Carrying a lower bound's operators from one molecule to another: 9 electrons in 6 orbitals of Cl···F···NH₂ with F 2.28 Å from Cl and 1.51 Å from N

The reacting complex Cl···F···NH₂, with F 2.28 Å from Cl and 1.51 Å from N, in a straight line. Its heavy atoms lie in the xy plane. We keep 9 electrons in 6 localized ROHF/def2-SVP orbitals of the doublet, and freeze the other 26. Filled in the mean field: 1 = s(Cl), 2 = σ(F–N), 3 = pz(Cl), 4 = p(Cl). Half filled: 5 = p′(Cl). Empty: 6 = σ*(F–N).

Let a_p and b_p remove an up and a down electron from orbital p, and E_pq = a_p†a_q + b_p†b_q. Then H = Σ h_pq E_pq + ½ Σ (pq|rs) (E_pq E_rs − δ_qr E_ps) is defined by these rounded integrals, with h_pq = h_qp and (pq|rs) = (qp|rs) = (rs|pq). Any others are set to zero. That can drop small repulsion integrals, apart from their mean field, which we add to h. With that and the rounding, this H is only a model of the active space. Energies are in millihartree.
h11 = −4375, h22 = −3005, h33 = −3697, h44 = −3697, h55 = −3721, h66 = −2087, h12 = 54, h15 = −80, h16 = −64, h25 = 167, h26 = −340, h56 = −150
(11|11) = 581, (11|22) = 197, (11|33) = 533, (11|44) = 533, (11|55) = 533, (11|66) = 178, (22|22) = 767, (22|33) = 192, (22|44) = 192, (22|55) = 218, (22|66) = 664, (33|33) = 535, (33|44) = 475, (33|55) = 476, (33|66) = 173, (44|44) = 535, (44|55) = 476, (44|66) = 173, (55|55) = 534, (55|66) = 197, (66|66) = 689
(12|12) = 2, (13|13) = 117, (14|14) = 117, (15|15) = 115, (16|16) = 2, (25|25) = 10, (26|26) = 208, (34|34) = 30, (35|35) = 30, (45|45) = 30, (56|56) = 10
(11|12) = −6, (11|16) = 14, (11|25) = −36, (11|26) = 31, (11|56) = 37, (22|12) = 8, (22|15) = 38, (22|16) = −2, (22|25) = 47, (22|26) = 121, (22|56) = −21, (33|12) = −6, (33|15) = 3, (33|16) = 12, (33|25) = −31, (33|26) = 29, (33|56) = 32, (44|12) = −6, (44|15) = 3, (44|16) = 12, (44|25) = −31, (44|26) = 29, (44|56) = 32, (55|12) = −8, (55|16) = 11, (55|25) = −35, (55|26) = 36, (55|56) = 35, (66|12) = 9, (66|15) = 32, (66|16) = −7, (66|25) = 50, (66|26) = −2, (66|56) = −38
(12|15) = −11, (12|25) = 3, (12|26) = −3, (12|56) = −2, (13|35) = 3, (13|36) = 4, (14|45) = 3, (14|46) = 4, (15|16) = 10, (15|25) = −3, (15|26) = 11, (16|25) = −2, (16|26) = 7, (16|56) = 3, (23|35) = −3, (24|45) = −3, (25|26) = −6, (25|56) = −7, (26|56) = 27, (35|36) = 3, (45|46) = 3

E₀ is the lowest energy of this finite-basis H for 9 electrons with total spin 1/2. ⟨H⟩ is linear in the moments γ_pq = ⟨E_pq⟩ and Γ(pq|rs) = ⟨E_pq E_rs⟩ − δ_qr γ_ps, the spin-free one- and two-electron reduced density matrices (RDMs). As H is real, we can take the state to be real, with γ_pq = γ_qp and Γ(pq|rs) = Γ(rs|pq) = Γ(qp|sr). Minimizing ⟨H⟩ over all values of the moments that meet a chosen set of necessary conditions is a semidefinite program, and gives a lower bound (the variational 2-RDM method, or bootstrap).

Our operators are the excitations E_pq, the triplet excitations M_pq = √6 b_p†a_q, the singlet pairs S_pq = b_q a_p + b_p a_q, the triplet pairs T_pq = √6 a_q a_p, the hole pairs S† and T†, and c_p = √2 a_p and c†. The square roots only clear fractions. Averaging a state over all directions of its spin leaves γ and Γ unchanged, so we always do so, for trial states too. Then γ and Γ determine the averages of our operators' products.

The N-representability conditions that we impose are:
- Sum rules, two for the number of electrons and one for the total spin: Σ γ_pp = 9, Σ_r Γ(pq|rr) = 8γ_pq and Σ Γ(pq|qp) = −24.
- Box bounds: 0 ≤ γ_pp ≤ 2, 0 ≤ Γ(pp|qq) ≤ 4, and any other γ is within ±1 and Γ within ±2.
- ⟨A†A⟩ ≥ 0 for each single operator A above.
- The square O†O has ⟨O†O⟩ ≥ 0 for every real combination O of the operators in a chosen basis, so that their moment matrix ⟨A†B⟩ is positive semidefinite. It has a block for each type of operator, and the constant 1 counts as type E. Complete blocks give the P (S, T), Q (S†, T†) and G (E, M) conditions.

This H is small enough to diagonalize, so we do that first. To make a trial state, we take the main kets of the exact lowest state, and optimize and round their amplitudes. This trial state, which we don't normalize, gives an upper bound. In its kets, pq creates the singlet pair a_p†b_q† + a_q†b_p†, pp creates a_p†b_p†, and a lone p creates a_p†.
ψ = 500|11 22 33 44 5⟩ − 71|11 33 44 66 5⟩ + 13|11 33 44 66 2⟩ + 7|11 25 33 44 6⟩ − 6|11 26 33 44 5⟩ − 4|11 33 44 55 6⟩ − 3|11 22 33 44 6⟩ − 3|11 33 44 55 2⟩ + 3|12 33 44 66 5⟩ + 3|22 33 44 55 6⟩ + 3|26 33 44 55 1⟩ + |22 33 44 66 1⟩
Its energy is U ≈ −19704.593, and its correlation energy, counted from its first ket, is 31. The orbitals hold 2.00, 1.96, 2.00, 2.00, 1.00 and 0.04 electrons. By the gap we mean U minus the lower bound, and by a gain or loss a rise or fall of the lower bound. We also solve with complete blocks beforehand, and use that bound and E₀ to judge our progress and decide when to stop.

We start from the 91 operators that come nearest to annihilating ψ, and add 9 by a quick search that, after each solve, takes the candidate with the highest estimated gain per operator. That gives this basis:
Complete blocks: S†
Block E: all but the constant, E11, E22, E33, E44, E51, E53, E54, E55, E61, E63, E64 and E65
Block M: all but M21, M23, M24, M51, M52, M53, M54, M55, M61, M62, M63 and M64
Block S: S16, S22, S26, S36, S46, S55, S56, S66
Block T: T16, T26, T36, T46, T56
Block T†: all but T25† and T56†
Block c: c6
Block c†: all but c5† and c6†
The bound is then −19709.56.

At each step we look for single operators or small groups that would rule out the current minimizer, and shortlist them, mainly by cheap estimates that use ψ. We try each candidate by solving again, and keep the one that raises the bound most per operator. Those that we show or work through are picked afterwards: the winner, and a sample that favours large gains and violations. Choices are made before rounding, and ties or very near ties are broken arbitrarily. Gains, losses and computed bounds follow from the rounded gaps, so a very small gain or loss shows as zero. Moments, matrix entries, weights and other diagnostics are each rounded from unrounded values, so they can disagree in the last digits, or show as zero when small. Numbers are computed in floating point unless they are called proved. Proved bounds are rounded outwards, and the windows between them come from the printed numbers, as do percentages. By the minimizer we mean the optimal moments, taken near their analytic centre if they aren't unique.

In tables, O combines the new operators, and perhaps some already in the basis, so that its square has a negative average at the minimizer.

Steps 1 to 6, showing only what we keep:
step | gap | add | O | ⟨O†O⟩ | in ψ | gain
1 | 4.97 | S25 | S66 + 0.2 S22 + 0.2 S25 | −0.037 | 0.035 | 2.40
2 | 2.569 | T25† | T26† − 0.8 T25† | −0.047 | 0.033 | 0.817
3 | 1.752 | M55, M62 | M26 − 0.14 M62 + 0.1 M55 | −0.013 | 0.025 | 0.792
4 | 0.960 | S12 | S66 + 0.14 S22 − 0.1 S56 + 0.06 S25 + 0.02 S12 | −0.00065 | 0.00041 | 0.063
5 | 0.897 | T56† | T12† + 0.02 T56† | −0.00082 | 0.00058 | 0.047
6 | 0.850 | E55 | E26 + 0.2 E25 + 0.2 E56 + 0.15 E62 + 0.06 E55 | −0.0011 | 0.0028 | 0.059

With 7 operators added, the gap is 0.791. We stop here, and accept this gap against the 0.319 that complete blocks would leave. We try removing each operator in turn, and drop 47 that add little. We keep these, with a gap of 0.821:
Block E: E12, E15, E16, E25, E26, E52, E55, E56, E62
Block M: M11, M12, M16, M25, M26, M55, M56, M62, M65, M66
Block S: S12, S22, S25, S26, S55, S56, S66
Block S†: all but S34†
Block T†: all but T34†

The dual solution is a certificate: it writes ⟨H⟩ as the bound plus nonnegative terms, such as weighted squares. A term's slack is its value in ψ, so the slacks add up to the gap and show where the bound, or ψ, falls short. In a tight certificate, an operator's square can therefore have a large weight only if the operator nearly annihilates ψ. A certificate's split into squares isn't unique, so squares that we quote in different places can come from different splits.

The sum-of-squares certificate for the conditions that we chose, rounded to rational numbers and verified in exact arithmetic, proves E₀ ≥ −19705.415. These are some of its main squares:
weight | operator | slack
329 | S26† + 0.27 S16† + 0.15 S22† − 0.07 S25† + … | 0.07
114 | S66 − 0.47 S26 − 0.25 S56 + 0.13 S22 + … | 0.08
84 | M26 − 0.31 M66 + 0.26 M16 − 0.15 M62 + … | 0.18
48 | E26 + 0.96 E15 + 0.78 E12 + 0.19 E56 + … | 0.09
Since S26† puts an electron into the nearly full σ(F–N), it nearly annihilates ψ, and its square averages to only 0.0017 there.
To see why S66 and S22 go together, note that S66|11 33 44 66 5⟩ = S22|11 22 33 44 5⟩. These kets have amplitudes −71 and 500 in ψ, so they cancel in S66 + 0.14 S22. Its square averages to 0.0030 in ψ, against 0.082 for S66 alone.
Note that M26|11 33 44 66 5⟩ = −M62|11 22 33 44 5⟩. These kets have amplitudes −71 and 500 in ψ, so they cancel in M26 − 0.14 M62. Its square averages to 0.0030 in ψ, against 0.12 for M26 alone.

With the trial state, we have proved −19705.415 ≤ E₀ ≤ −19704.593, a window of 0.822, or 2.7% of ψ's correlation energy. Our earlier diagonalization gave E₀ ≈ −19704.636, so the lower bound is off by 0.779 and the upper by 0.043.

The next molecule: The reacting complex Cl···CH₃···SiH₃, with C 2.19 Å from Cl and 2.28 Å from Si, in a straight line. Its heavy atoms lie along y. We keep 9 electrons in 6 localized ROHF/def2-SVP orbitals of the doublet, and freeze the other 34. Filled in the mean field: 1 = s(Cl), 2 = σ(Cl–C–Si), 3 = px(Cl), 4 = pz(Cl). Half filled: 5 = py(Cl) + sp(Si). Empty: 6 = σ*(C–Si). We choose molecules whose active orbitals, when localized, have the same pattern of σ and π bonds, if any. We number each one's orbitals to match the last as well as we can, by their integrals and mean-field density, and carry each operator over by those numbers. H now has these integrals:
h11 = −4365, h22 = −2822, h33 = −3712, h44 = −3712, h55 = −2998, h66 = −1834, h12 = −190, h15 = −25, h16 = −136, h25 = −790, h26 = 120, h56 = −553
(11|11) = 580, (11|22) = 297, (11|33) = 527, (11|44) = 527, (11|55) = 395, (11|66) = 203, (22|22) = 381, (22|33) = 286, (22|44) = 286, (22|55) = 324, (22|66) = 362, (33|33) = 530, (33|44) = 471, (33|55) = 360, (33|66) = 200, (44|44) = 530, (44|55) = 360, (44|66) = 200, (55|55) = 350, (55|66) = 276, (66|66) = 413
(12|12) = 31, (13|13) = 114, (14|14) = 114, (15|15) = 73, (16|16) = 8, (23|23) = 10, (24|24) = 10, (25|25) = 108, (26|26) = 84, (34|34) = 30, (35|35) = 19, (36|36) = 3, (45|45) = 19, (46|46) = 3, (56|56) = 55
(11|12) = 2, (11|15) = −26, (11|16) = 18, (11|25) = 151, (11|26) = 5, (11|56) = 96, (22|12) = 25, (22|15) = 39, (22|16) = 13, (22|25) = −12, (22|26) = −62, (22|56) = 33, (33|12) = 14, (33|15) = −2, (33|16) = 22, (33|25) = 129, (33|26) = −2, (33|56) = 85, (44|12) = 14, (44|15) = −2, (44|16) = 22, (44|25) = 129, (44|26) = −2, (44|56) = 85, (55|12) = 12, (55|15) = 7, (55|16) = 12, (55|25) = 58, (55|26) = −9, (55|56) = 47, (66|12) = 11, (66|15) = 33, (66|16) = 5, (66|25) = −73, (66|26) = −72
(12|15) = 46, (12|16) = 14, (12|25) = 11, (12|26) = −7, (12|56) = 8, (13|23) = 8, (13|35) = 6, (13|36) = 8, (14|24) = 8, (14|45) = 6, (14|46) = 8, (15|16) = 21, (15|25) = −7, (15|26) = −11, (16|25) = 10, (16|26) = −4, (16|56) = 9, (23|35) = 14, (23|36) = 4, (24|45) = 14, (24|46) = 4, (25|26) = 14, (25|56) = 54, (26|56) = −37, (35|36) = 6, (45|46) = 6

As before, we first diagonalize H, solve with complete blocks, and make a trial state:
ψ = 200|11 22 33 44 5⟩ − 21|11 33 44 66 5⟩ + 15|11 33 44 56 2⟩ − 14|11 22 33 44 6⟩ − 10|11 25 33 44 6⟩ − 10|11 33 44 66 2⟩ + 5|11 33 44 55 6⟩ − 2|12 33 44 66 5⟩ + 2|22 33 44 55 6⟩ − 2|22 33 44 56 1⟩ + 2|22 33 44 66 1⟩ − 2|26 33 44 55 1⟩
Its energy is U ≈ −18603.774, and its correlation energy, counted from its first ket, is 22. The orbitals hold 2.00, 1.95, 2.00, 2.00, 0.99 and 0.06 electrons.

With the same 60 operators, the bound is −18607.01 and the gap is 3.24. This is what removing some of them would lose, for the last H and for this one:
operator | loss before | loss now
E15 | 0.758 | 0.42
E25 | 0.027 | 0.01
M66 | 0.271 | 0.09
S12† | 0.212 | 66.6
S15† | 24.92 | 63.8
S24† | 1.970 | 149.1
S25† | 110.3 | 343
S44† | 406 | 536
S46† | 0.280 | 15.31
T24† | 1.692 | 80.2

If a square averages to −v at the minimizer, forcing it up to zero should raise the bound by about kv²/2, where k is its stiffness. A new operator often gains more than that, since it allows other squares too. One extra solve gives the stiffness of every square: 1/k = gᵀ(∇²Φ)⁻¹g, where g is the gradient of that average with respect to the independent moments, and Φ = −μ Σ log det is the interior-point solver's barrier, summed over the blocks and scalar inequalities, at the central path's point with μ = gap/200.

Step 1. The gap is 3.24. We try 28 candidates, and show 6.
Slack in each block or other part of the certificate, leaving out any that rounds to zero: E 0.71, M 0.89, S 0.17, S† 1.09, T† 0.38.
Terms with most slack, taking at most one from each block: the square of M26 + 0.35 M25 + 0.32 M12 − 0.26 M16 + … with weight 49 has 0.8; the square of S11† − 0.74 S25† − 0.69 S16† + 0.61 S22† + … with weight 32 has 0.7.
add | lowest eigenvector of the enlarged matrix | eigenvalue −v | eigenvector's square in ψ | k | kv²/2 | gain
E11 | 0.5 E56 + 0.5 E55 + 0.4 E15 − 0.2 E11 + … | −0.0031 | 0.0036 | 5900 | 0.03 | 0.17
E51 | 0.6 E15 + 0.5 E16 − 0.5 E56 + 0.03 E51 + … | −0.00072 | 0.0021 | 76000 | 0.02 | 0.03
E65 | 0.6 E16 + 0.5 E25 + 0.4 E15 + 0.1 E65 + … | −0.0046 | 0.0020 | 16000 | 0.17 | 0.33
M15 | 0.7 M15 + 0.4 M66 + 0.4 M26 + 0.3 M25 + … | −0.0073 | 0.014 | 7200 | 0.19 | 0.24
M52 | 0.9 M26 − 0.3 M16 + 0.2 M25 − 0.06 M52 + … | −0.0080 | 0.012 | 7200 | 0.23 | 0.36
S15 | 0.8 S66 + 0.4 S55 − 0.3 S56 + 0.06 S15 + … | −0.0032 | 0.0026 | 21000 | 0.11 | 0.12
We keep M52, which moves an electron from σ(Cl–C–Si) to py(Cl) + sp(Si) and flips its spin.

Step 2. The gap is 2.883. We try 27 candidates.
As a check, we then solve for each operator not yet in block E, with these gains: the constant → 0.238; E11 → 0.225; E13 → 0.000; E14 → 0.000; E21 → 0.010; E22 → 0.304; E23 → 0.000; E24 → 0.000; E31 → 0.000; E32 → 0.000; E33 → 0.154; E34 → 0.000; E35 → 0.000; E36 → 0.000; E41 → 0.000; E42 → 0.000; E43 → 0.000; E44 → 0.154; E45 → 0.000; E46 → 0.000; E51 → 0.030; E53 → 0.000; E54 → 0.000; E61 → 0.167; E63 → 0.000; E64 → 0.000; E65 → 0.435; E66 → 0.017.
The best of these is also the best of our candidates. We keep E65, which moves an electron from py(Cl) + sp(Si) to σ*(C–Si). Note that E25|11 25 33 44 6⟩ = 2 E65|11 22 33 44 5⟩ and E25|11 33 44 56 2⟩ = −E65|11 22 33 44 5⟩. In ψ, |11 25 33 44 6⟩, |11 33 44 56 2⟩ and |11 22 33 44 5⟩ have amplitudes −10, 15 and 200, so they cancel in E25 + 0.17 E65. Its square averages to 0.0063 in ψ, against 0.041 for E25 alone. The new certificate has E65 in the square of E15 + 0.58 E56 + 0.53 E16 + 0.47 E25 + 0.09 E65 + …, with weight 90, and its cross terms with E65 supply 8.8 of the coefficient 18 of Γ(16|56) in ⟨H⟩.

With 2 operators added, the gap is 2.448. We stop here, and accept this gap against the 1.686 that complete blocks would leave. We try removing each operator in turn, and drop E12, M11, M12 and S12, which add little. The gap is then 2.526.

The sum-of-squares certificate for the conditions that we chose, rounded to rational numbers and verified in exact arithmetic, proves E₀ ≥ −18606.301. These are some of its main squares:
weight | operator | slack
132 | E15 + 0.52 E56 + 0.35 E25 − 0.27 E26 + … | 0.44
90 | M26 + 0.18 M25 − 0.16 M16 − 0.12 M55 + … | 0.73
45 | S56 − 0.69 S26 − 0.28 S66 + 0.18 S25 + … | 0.16
20 | S26 − 0.81 S66 − 0.67 S55 + 0.18 S25 + … | 0.06
Since E15 puts an electron into the nearly full s(Cl), it nearly annihilates ψ, and its square averages to only 0.0006 there.

With the trial state, we have proved −18606.301 ≤ E₀ ≤ −18603.774, a window of 2.527, or 11% of ψ's correlation energy. Our earlier diagonalization gave E₀ ≈ −18603.977, so the lower bound is off by 2.324 and the upper by 0.203.

Here is a summary, with the gap that each H has if we give it the final basis, or complete blocks:
molecule | gap at first | added | dropped | kept | gap then | with the final basis | with complete blocks
1 | 4.97 | 7 | 47 | 60 | 0.821 | 0.942 | 0.319
2 | 3.24 | 2 | 4 | 58 | 2.526 | 2.526 | 1.686